Replacing the long-range repulsion in a 12-dot piece of the triangular lattice by a short-range lower bound

The dots, with one orbital each, lie on a triangular grid:

 1   2   3   4
   5   6       7   8
     9  10      11
      12

The 18 nearest-neighbour bonds are 1–2–3–4, 5–6, 7–8, 9–10, 1–5, 2–5, 2–6, 3–6, 4–7, 5–9, 6–9, 6–10, 7–11, 8–11, 9–12 and 10–12. The Hamiltonian is H = −t Σ hᵢⱼ + U Σ nᵢ↑nᵢ↓ + Σ Vᵢⱼnᵢnⱼ, where hᵢⱼ = Σσ (c†ᵢσ cⱼσ + h.c.) hops along a bond. Here t = 1 and U = 6, so energies are in units of t. The last sum has each pair of dots once. At r spacings apart, Vᵢⱼ is 1.6/r rounded to 0.01.

E₀ is the lowest energy of this finite extended Hubbard model with four electrons. How much of the repulsion can a short-range model keep, while staying below it as an operator?

Bounds are rounded outwards (lower ones down, upper ones up), and the uniform repulsion W is rounded down. Errors come from the printed numbers.

Up to one-body terms the repulsion is ½Σᵢⱼ Vᵢⱼnᵢnⱼ, with Vᵢᵢ = U. Some of its rows are:
dot 1: 6.00, 1.60, 0.80, 0.53, 1.60, 0.92, 0.44, 0.35, 0.80, 0.60, 0.37, 0.53
dot 2: 1.60, 6.00, 1.60, 0.80, 1.60, 1.60, 0.60, 0.44, 0.92, 0.80, 0.46, 0.60
dot 3: 0.80, 1.60, 6.00, 1.60, 0.92, 1.60, 0.92, 0.60, 0.80, 0.92, 0.60, 0.60
dot 4: 0.53, 0.80, 1.60, 6.00, 0.60, 0.92, 1.60, 0.92, 0.60, 0.80, 0.80, 0.53
dot 5: 1.60, 1.60, 0.92, 0.60, 6.00, 1.60, 0.53, 0.40, 1.60, 0.92, 0.44, 0.80
dot 6: 0.92, 1.60, 1.60, 0.92, 1.60, 6.00, 0.80, 0.53, 1.60, 1.60, 0.60, 0.92

Put xᵢ = nᵢ − ρᵢ, with ρ = (0.25, 0.37, 0.27, 0.27, 0.36, 0.35, 0.39, 0.42, 0.36, 0.27, 0.39, 0.3) rounded from the density of H's numerical ground state and adjusted so that Σxᵢ = 0; all eigenvalues below are on such neutral vectors. If V − W is positive semidefinite on them, dropping ½x·(V − W)x can only lower the energy. This is Onsager's argument, and it leaves the repulsion W and a one-body potential. The simpler model's ground state, tried in the full H, also gives an upper bound. A uniform on-site W can be as large as V's least eigenvalue, 3.824, whose charge pattern is (0.12, 0.09, −0.48, 0.33, −0.37, 0.57, −0.21, 0.01, 0.001, −0.32, 0.10, 0.14). With W = 3.82, the dropped term's mean in H's numerical ground state is spread over V's eigenvectors as follows.

eigenvalue v | ⟨x²⟩ along it | ½(v − 3.82)⟨x²⟩
3.824 | 0.3054 | 0.001
3.901 | 0.3189 | 0.013
3.951 | 0.3172 | 0.021
4.153 | 0.3223 | 0.054
4.357 | 0.3461 | 0.093
4.478 | 0.2986 | 0.098
4.753 | 0.2949 | 0.138
4.997 | 0.2354 | 0.139
6.016 | 0.1914 | 0.210
6.962 | 0.1305 | 0.205
8.480 | 0.0776 | 0.181

A small semidefinite program then chooses, for each of three ranges, a W that is positive semidefinite on neutral vectors and makes that mean nearly least, and V − W ⪰ 0 is checked exactly after rounding. The longest-ranged W is not shown. The table has each entry where some W isn't 0.

dot or pair | V | W on-site | W up to one bond
1 | 6.00 | 4.30 | 5.16
2 | 6.00 | 3.79 | 4.98
3 | 6.00 | 3.86 | 4.70
4 | 6.00 | 3.72 | 4.64
5 | 6.00 | 3.76 | 4.77
6 | 6.00 | 3.66 | 4.53
7 | 6.00 | 3.96 | 4.93
8 | 6.00 | 4.43 | 5.17
9 | 6.00 | 3.93 | 4.85
10 | 6.00 | 3.84 | 4.68
11 | 6.00 | 4.23 | 5.14
12 | 6.00 | 4.20 | 5.20
1–2 | 1.60 | 0 | 0.78
1–5 | 1.60 | 0 | 0.66
2–3 | 1.60 | 0 | 0.62
2–5 | 1.60 | 0 | 0.60
2–6 | 1.60 | 0 | 0.46
3–4 | 1.60 | 0 | 0.53
3–6 | 1.60 | 0 | 0.43
4–7 | 1.60 | 0 | 0.53
5–6 | 1.60 | 0 | 0.36
5–9 | 1.60 | 0 | 0.48
6–9 | 1.60 | 0 | 0.40
6–10 | 1.60 | 0 | 0.41
7–8 | 1.60 | 0 | 0.77
7–11 | 1.60 | 0 | 0.76
8–11 | 1.60 | 0 | 0.85
9–10 | 1.60 | 0 | 0.57
9–12 | 1.60 | 0 | 0.74
10–12 | 1.60 | 0 | 0.65

Each interacting model's energy is certified by Cholesky factorization in every spin sector, in about 2.7 s. The best determinant found, which breaks spin symmetry with |n↑ − n↓| up to 0.37, gives −5.015, which is 0.439 above the last row's upper bound. Errors are measured from that bound, as shares of this correlation energy.

W | largest eigenvalue of V − W | dropped term's mean in H's state | Σ⟨nᵢ↑nᵢ↓⟩ in the simpler model | E₀ ≥ | E₀ ≤ | lower bound's error
none (Hartree) | 8.48 | 6.572 | 0.35 | −12.507 | −4.583 | 1607%
uniform on-site | 4.66 | 1.153 | 0.14 | −6.673 | −5.376 | 278%
on-site | 4.43 | 0.939 | 0.14 | −6.454 | −5.387 | 228%
up to one bond | 1.93 | 0.272 | 0.11 | −5.733 | −5.448 | 64%
up to two bonds | 0.59 | 0.113 | 0.11 | −5.570 | −5.453 | 26%
all of V | 0.00 | 0.000 | 0.11 | −5.455 | −5.454 | –

Cutting V off in the fluctuations x, while keeping the one-body potential, isn't safe. Taking U alone or U and the bonds' Vᵢⱼ as W leaves least eigenvalues of −2.18 and −2.29 in V − W, and gives energies of about −3.590 and −5.227, both above E₀.